A donor and its image at an impenetrable interface

Let r₁ and r₂ be the distances from z = −1 and z = 1 on the axis. An electron is kept to z > 0, with ψ = 0 on the boundary and H = −½∇² − 0.25/r₁ − 1/r₂ (its own image is neglected), in effective atomic units. Enclose E, the lowest level with L_z = 0, in the 3D continuum.

Bounds are rounded outwards (lower ones down, upper ones up), as are the least and greatest ratios before they are added. Gaps come from the printed numbers.

Removing the wall and merging the charges gives E ≥ −25/32. Dropping the image and moving the wall up to the nucleus instead gives E ≤ −1/8.

With ξ, η = (r₁ ± r₂)/2 and ψ = f(ξ)g(η), 2r₁r₂(H − ε)ψ/ψ = α(ξ) + β(η), where
  αf = (1 − ξ²)f″ − 2ξf′ − (2εξ² + 2.5ξ)f,
  βg = (η² − 1)g″ + 2ηg′ + (2εη² − 1.5η)g.
For positive f and g that vanish at the wall, min α + min β ≥ 0 proves E ≥ ε, and max α + max β ≤ 0 proves E ≤ ε, since (H − ε)ψ/ψ then has one sign (Barta). Write ε = −p²/2. Put t = (ξ − 1)/(ξ + 1) in f and η = 1 − t in g, with derivatives in t from now on. The form f = e^(−pξ)(ξ + 1)^σ u(t), with σ = 1.25/p − 1, keeps α bounded. When a quotient's numerator and denominator are expanded in t^j(1 − t)^(n − j), it is a weighted mean of the ratios of their coefficients.

At p = 0.893:
  797449αu = −(797449t − 1594898t² + 797449t³)u″ − (797449 − 3805783.828t + 159847t²)u′ − (252254.678399 + 127449t)u,
  u = 26 + t,
  α = (−7356070.638374 + 239855.149601t − 287296t²)/[797449(26 + t)],
  with ratios −7356070.638374/20733674 ≈ −0.3548, −14472286.127147/42264797 ≈ −0.3424, −7403511.488773/21531123 ≈ −0.3439.
  βg = −(2t − t²)g″ − (2 − 2t)g′ − (2.297449 − 3.094898t + 0.797449t²)g, and a finite β needs g″(1) = 0,
  g = (1 − t)(58 − 19t + 9t² − t⁴ + t⁵) = 58 − 77t + 28t² − 9t³ − t⁴ + 2t⁵ − t⁶,
  β = (20.747958 − 0.844385t − 19.732145t² + 73.005613t³ − 94.879592t⁴ + 36.607653t⁵ + 3.892347t⁶ − 0.797449t⁷)/(58 − 19t + 9t² − t⁴ + t⁵),
  with ratios 20.747958/58 ≈ 0.3577, 144.391321/387 ≈ 0.3731, 410.908663/1113 ≈ 0.3692, 687.857643/1790 ≈ 0.3843, 709.11224/1739 ≈ 0.4078, 415.722448/1021 ≈ 0.4072, 126/336 ≈ 0.3750, 18/48 ≈ 0.3750.
Since −0.355 + 0.357 > 0, E ≥ −0.39873.

At p = 0.883:
  779689αu = −(779689t − 1559378t² + 779689t³)u″ − (779689 − 3665117.548t + 131567t²)u′ − (288437.789279 + 134689t)u,
  u = 23 + t,
  α = (−7413758.153417 + 278832.758721t − 266256t²)/[779689(23 + t)],
  with ratios −7413758.153417/17932847 ≈ −0.4134, −14548683.548113/36645383 ≈ −0.3970, −7401181.394696/18712536 ≈ −0.3955.
  βg = −(2t − t²)g″ − (2 − 2t)g′ − (2.279689 − 3.059378t + 0.779689t²)g,
  g = (1 − t)(63 − 21t + 10t² − t⁴ + t⁵) = 63 − 84t + 31t² − 10t³ − t⁴ + 2t⁵ − t⁶,
  β = (24.379593 − 7.385717t − 18.164235t² + 76.967249t³ − 95.517201t⁴ + 36.660933t⁵ + 3.839067t⁶ − 0.779689t⁷)/(63 − 21t + 10t² − t⁴ + t⁵),
  with ratios 24.379593/63 ≈ 0.3870, 163.271434/420 ≈ 0.3887, 449.492916/1207 ≈ 0.3724, 728.646074/1940 ≈ 0.3756, 736.28086/1884 ≈ 0.3908, 431.456172/1106 ≈ 0.3901, 134/364 ≈ 0.3681, 20/52 ≈ 0.3846.
Since −0.395 + 0.391 < 0, E ≤ −0.38984.

Polynomials fitted to flatten α and β do better, and are checked exactly. Numerical solutions guide the fits and each ε. The ranges are taken at ε ≈ E, and gaps are relative to the free level's binding 1/2 for charge 1.
degree | range of α | range of β | lower | upper | relative gap | seconds
2 | 2.5e-4 | 2.3 | −0.63 | −0.13 | 1.0 | 0.2
3 | 2.1e-5 | 0.30 | −0.420 | −0.359 | 0.12 | 0.1
4 | 2.6e-6 | 0.11 | −0.405 | −0.383 | 0.044 | 0.1
6 | 6.5e-8 | 0.0040 | −0.39479 | −0.39399 | 0.0016 | 0.1
8 | 2.5e-9 | 1.5e-4 | −0.394415 | −0.394384 | 6.2e-5 | 0.2
11 | 2.9e-11 | 1.0e-6 | −0.39439941 | −0.39439920 | 4.2e-7 | 0.2
α and β approach the separation constants −0.3780 and 0.3780 (uncertified).

Varying the nucleus's z:
nucleus's z | lower | upper
0.7 | −0.31364 | −0.31363
0.9 | −0.36884 | −0.36883
1 | −0.39440 | −0.39439
1.4 | −0.46997 | −0.46996